An electron in a layer with image forces, an electric field and a magnetic field: hypervirial bounds

In effective atomic units, H = −½ d²/dz² − 0.25/z + 5z + 18z² acts in the 1D continuum region 0 < z < 1, with ψ = 0 on both walls. The 1/z term is the attraction to an image charge. The electric force is 5, towards the left wall. A magnetic field B = 6 lies in the plane of the walls, and the momentum along them centres its parabola at z = 0. Use moments of the density to locate E, the lowest level, and its force on the wall at z = R = 1, meaning −∂E/∂R at fixed potential.

Bounds, including intermediate ones, are rounded outwards (lower ones down, upper ones up), and the e at which the search starts is rounded down. Gaps come from the printed numbers.

With z = x and e = 2E, u = ψ obeys −u″ + Qu = eu, where Q = −(1/2)/x + 10x + 36x². Let ∫u² dx = 1 and w = u′(1)². For g(0) = 0, the commutator with g∂ + ∂g gives ⟨Dg⟩ = g(1)w, where Dg = ½g‴ + 2(e − Q)g′ − Q′g. So
  g = x: w = 2e + ½⟨1/x⟩ − 30⟨x⟩ − 144⟨x²⟩
  g = x²: w = 4e⟨x⟩ + 3/2 − 50⟨x²⟩ − 216⟨x³⟩
  g = x³: w = 6e⟨x²⟩ + 3 + (5/2)⟨x⟩ − 70⟨x³⟩ − 288⟨x⁴⟩
  g = x⁴: w = 8e⟨x³⟩ + 12⟨x⟩ + (7/2)⟨x²⟩ − 90⟨x⁴⟩ − 360⟨x⁵⟩
  g = x⁵: w = 10e⟨x⁴⟩ + 30⟨x²⟩ + (9/2)⟨x³⟩ − 110⟨x⁵⟩ − 432⟨x⁶⟩
  g = x⁶: w = 12e⟨x⁵⟩ + 60⟨x³⟩ + (11/2)⟨x⁴⟩ − 130⟨x⁶⟩ − 504⟨x⁷⟩
  g = x⁷: w = 14e⟨x⁶⟩ + 105⟨x⁴⟩ + (13/2)⟨x⁵⟩ − 150⟨x⁷⟩ − 576⟨x⁸⟩
  g = x⁸: w = 16e⟨x⁷⟩ + 168⟨x⁵⟩ + (15/2)⟨x⁶⟩ − 170⟨x⁸⟩ − 648⟨x⁹⟩
If Dg > 0 inside and g(1) ≤ 0, the two sides have opposite signs, so no level has that e. Dg is linear in e, so checking two energies excludes all between. The windows below are placed knowing the levels, from local-energy bounds.

The terms 5z + 18z² are at least 0. Removing the wall at z = 1 lowers every level, to the Coulomb level n = 1, so E ≥ −0.25²/(2·1²) = −0.03125. The search therefore starts at e = −1.

g = x − 4x² + 2x³ has g(1) = −1 and
  x·Dg = e(2x − 16x² + 12x³) + 1/2 − 25x² + 56x³ + 724x⁴ − 576x⁵.
At e = −1 that is 1/2 − 2x − 9x² + 44x³ + 724x⁴ − 576x⁵, which stays above 0.32 on 0 < x < 1, coming closest near x = 0.10.
At e = 5 that is 1/2 + 10x − 105x² + 116x³ + 724x⁴ − 576x⁵, which stays above 0.2 on 0 < x < 1, coming closest near x = 0.20.
This excludes −1 ≤ e ≤ 5.

g = 2x − 11x² + 16x³ − 8x⁴ has g(1) = −1 and
  x·Dg = e(4x − 44x² + 96x³ − 64x⁴) + 1 + (63/2)x − 116x² + 234x³ + 1256x⁴ − 3888x⁵ + 2880x⁶.
At e = 5 that is 1 + (103/2)x − 336x² + 714x³ + 936x⁴ − 3888x⁵ + 2880x⁶, which stays above 0.9 on 0 < x < 1, coming closest near x = 0.
At e = 13 that is 1 + (167/2)x − 688x² + 1482x³ + 424x⁴ − 3888x⁵ + 2880x⁶, which stays above 0.22 on 0 < x < 1, coming closest near x = 0.30.
This excludes 5 ≤ e ≤ 13.

g = 10x − 21x² − 135x³ + 454x⁴ − 490x⁵ + 181x⁶ has g(1) = −1 and
  x·Dg = e(20x − 84x² − 810x³ + 3632x⁴ − 4900x⁵ + 2172x⁶) + 5 − (873/2)x + (9621/2)x² − 13501x³ + 22641x⁴ − (1969/2)x⁵ − 109540x⁶ + 188150x⁷ − 91224x⁸.
At e = 13 that is 5 − (353/2)x + (7437/2)x² − 24031x³ + 69857x⁴ − (129369/2)x⁵ − 81304x⁶ + 188150x⁷ − 91224x⁸, which stays above 2.4 on 0 < x < 1, coming closest near x = 0.03.
At e = 18 that is 5 − (153/2)x + (6597/2)x² − 28081x³ + 88017x⁴ − (178369/2)x⁵ − 70444x⁶ + 188150x⁷ − 91224x⁸, which stays above 0.7 on 0 < x < 1, coming closest near x = 0.31.
This excludes 13 ≤ e ≤ 18.

g = 2x − 43x² + 200x³ − 304x⁴ + 434x⁶ − 409x⁷ + 120x⁸ has g(1) = 0 and
  x·Dg = e(4x − 172x² + 1200x³ − 2432x⁴ + 5208x⁶ − 5726x⁷ + 1920x⁸) + 1 + (1071/2)x − 3208x² + 798x³ + 21328x⁴ − 70798x⁵ + (253883/2)x⁶ − 55520x⁷ − 157386x⁸ + 215184x⁹ − 77760x¹⁰.
At e = 30 that is 1 + (1311/2)x − 8368x² + 36798x³ − 51632x⁴ − 70798x⁵ + (566363/2)x⁶ − 227300x⁷ − 99786x⁸ + 215184x⁹ − 77760x¹⁰, which stays above 0.45 on 0 < x < 1, coming closest near x = 0.24.
At e = 36 that is 1 + (1359/2)x − 9400x² + 43998x³ − 66224x⁴ − 70798x⁵ + (628859/2)x⁶ − 261656x⁷ − 88266x⁸ + 215184x⁹ − 77760x¹⁰, which stays above 0.91 on 0 < x < 1, coming closest near x = 0.20.
This excludes 30 ≤ e ≤ 36.

Local-energy bounds show that the lowest level is the only one between e = 18 and 30, with the next Δ ≈ 33.5 higher. For each degree of g, linear programs extend chains of excluded windows inwards from those two values until the steps become small, each aimed part of the way to the known level and checked exactly. On what is left, any g with g(1) = 1 puts w between the extremes of Dg.
degree | new windows | e ≥ | e ≤ | gap/Δ | w ≥ | w ≤ | seconds
4 | 0 | 18 | 30 | 0.36 | 0 | 15 | 0.06
6 | 1 | 18 | 30 | 0.36 | 0 | 11 | 0.09
8 | 7 | 19.4 | 24.2 | 0.14 | 1.3 | 6.6 | 0.2
10 | 14 | 21.2 | 22.8 | 0.048 | 4.2 | 5.3 | 0.4
12 | 14 | 21.40 | 22.05 | 0.019 | 4.42 | 4.86 | 0.5
14 | 10 | 21.40 | 21.84 | 0.013 | 4.43 | 4.72 | 0.5
16 | 9 | 21.40 | 21.70 | 0.0090 | 4.44 | 4.63 | 0.6
The best of these give 10.70 ≤ E ≤ 10.85, and the force w/(2R³) = w/2 lies between 2.220 and 2.315.

The eigenfunction has e ≈ 21.411, ⟨1/x⟩ ≈ 3.135, ⟨x⟩ ≈ 0.4059 and ⟨x²⟩ ≈ 0.1928 (uncertified), so the first relation reads w ≈ 42.822 + 1.568 − 12.177 − 27.763 ≈ 4.45.